Building the Kantorovich potential of six electrons on 8 sites of a triangular lattice

A finite lattice model has six electrons, at most two per site. Along two unit vectors at 60°, the sites are A (0,0), B (1,0), C (2,0), D (0,1), E (1,1), F (2,1), G (3,1), H (1,2):

  A B C
   D E F G
      H

The screened pair energy 120 exp(−r/3)/r is rounded to w = 86, 39, 31, 19, 15, 10 at squared distances r² = 1, 3, 4, 7, 9, 13. A pair on one site has w = 130. The mean occupations are ρ = A 0.6, B 0.6, C 0.4, D 1.4, E 0.6, F 0.5, G 1.5, H 0.4. A plan is a mixture of configurations (lists of occupied sites) with these means, and V is the least mean repulsion of any plan. No quantum state with these occupations has less.

The pair energies are
    A   B   C   D   E   F   G   H
A 130  86  31  86  39  19  10  19
B     130  86  86  86  39  19  31
C         130  39  86  86  39  39
D             130  86  31  15  39
E                 130  86  31  86
F                     130  86  86
G                         130  39
H                             130

Given any potential u on the sites, call a configuration's repulsion minus its sum of u its net energy. If c is the lowest of the 784 net energies, averaging gives V ≥ c + Σ u_i ρ_i. Start from the Hartree potential Σ_j w_ij ρ_j, rounded: u = A 318, B 396, C 346, D 406, E 432, F 393, G 326, H 305. The lowest is ADEEGG, with c = 770 − 318 − 406 − 432 − 432 − 326 − 326 = −1470, so V ≥ −1470 + 2201.9 = 731.9.

If every lowest configuration has at most k electrons in a set S, but ρ(S) > k, raising u on S by δ gains δ(ρ(S) − k), until a fuller configuration ties. Each step scans many sets for an S with a large gain. It lists the configurations that are lowest, then one that ties with them soonest and its present net energy.
1. S = BGH has ρ = 2.5 but gets 2 from ADEEGG. BDDFGH has 3 there, at 772 − 396 − 406 − 406 − 393 − 326 − 305 = −1460, so δ = 10. Now u = (318, 406, 346, 406, 432, 393, 336, 315), c = −1490, V ≥ 736.9.
2. S = ACF has ρ = 1.5 but gets 1 from ADEEGG, BDDFGH. ACDEGG has 2 there, at 687 − 318 − 346 − 406 − 432 − 336 − 336 = −1487, so δ = 3. Now u = (321, 406, 349, 406, 432, 396, 336, 315), c = −1493, V ≥ 738.4.
3. S = ABDG has ρ = 4.1 but gets 4 from ACDEGG, ADEEGG, BDDFGH. ABDEGG has 5 there, at 749 − 321 − 406 − 406 − 432 − 336 − 336 = −1488, so δ = 5. Now u = (326, 411, 349, 411, 432, 396, 341, 315), c = −1513, V ≥ 738.9.
4. S = AF has ρ = 1.1 but gets at most 1 from ABDEGG, ACDEGG, ADEEGG, BBDGGH, BDDFGH, BDDGGH. ABDEFG has 2 there, at 805 − 326 − 411 − 411 − 432 − 396 − 341 = −1512, so δ = 1. Now u = (327, 411, 349, 411, 432, 397, 341, 315), c = −1514, V ≥ 739.

The lowest configurations can now be mixed into ρ, and such a plan attains the bound:
probability | configuration | repulsion | sum of u
0.4 | ACDEGG | 687 | 2201
0.4 | BDDFGH | 772 | 2286
0.1 | ABDEFG | 805 | 2319
0.1 | ABDEGG | 749 | 2263
Hence V = 0.4·687 + 0.4·772 + 0.1·805 + 0.1·749 = 739, which is 361.96 below the mean field, ½Σ_ij w_ij ρ_i ρ_j = 1100.96. Relative to that 361.96, the gap was 2.0% initially, 0.58% after step 1, 0.17% after step 2 and 0.028% after step 3.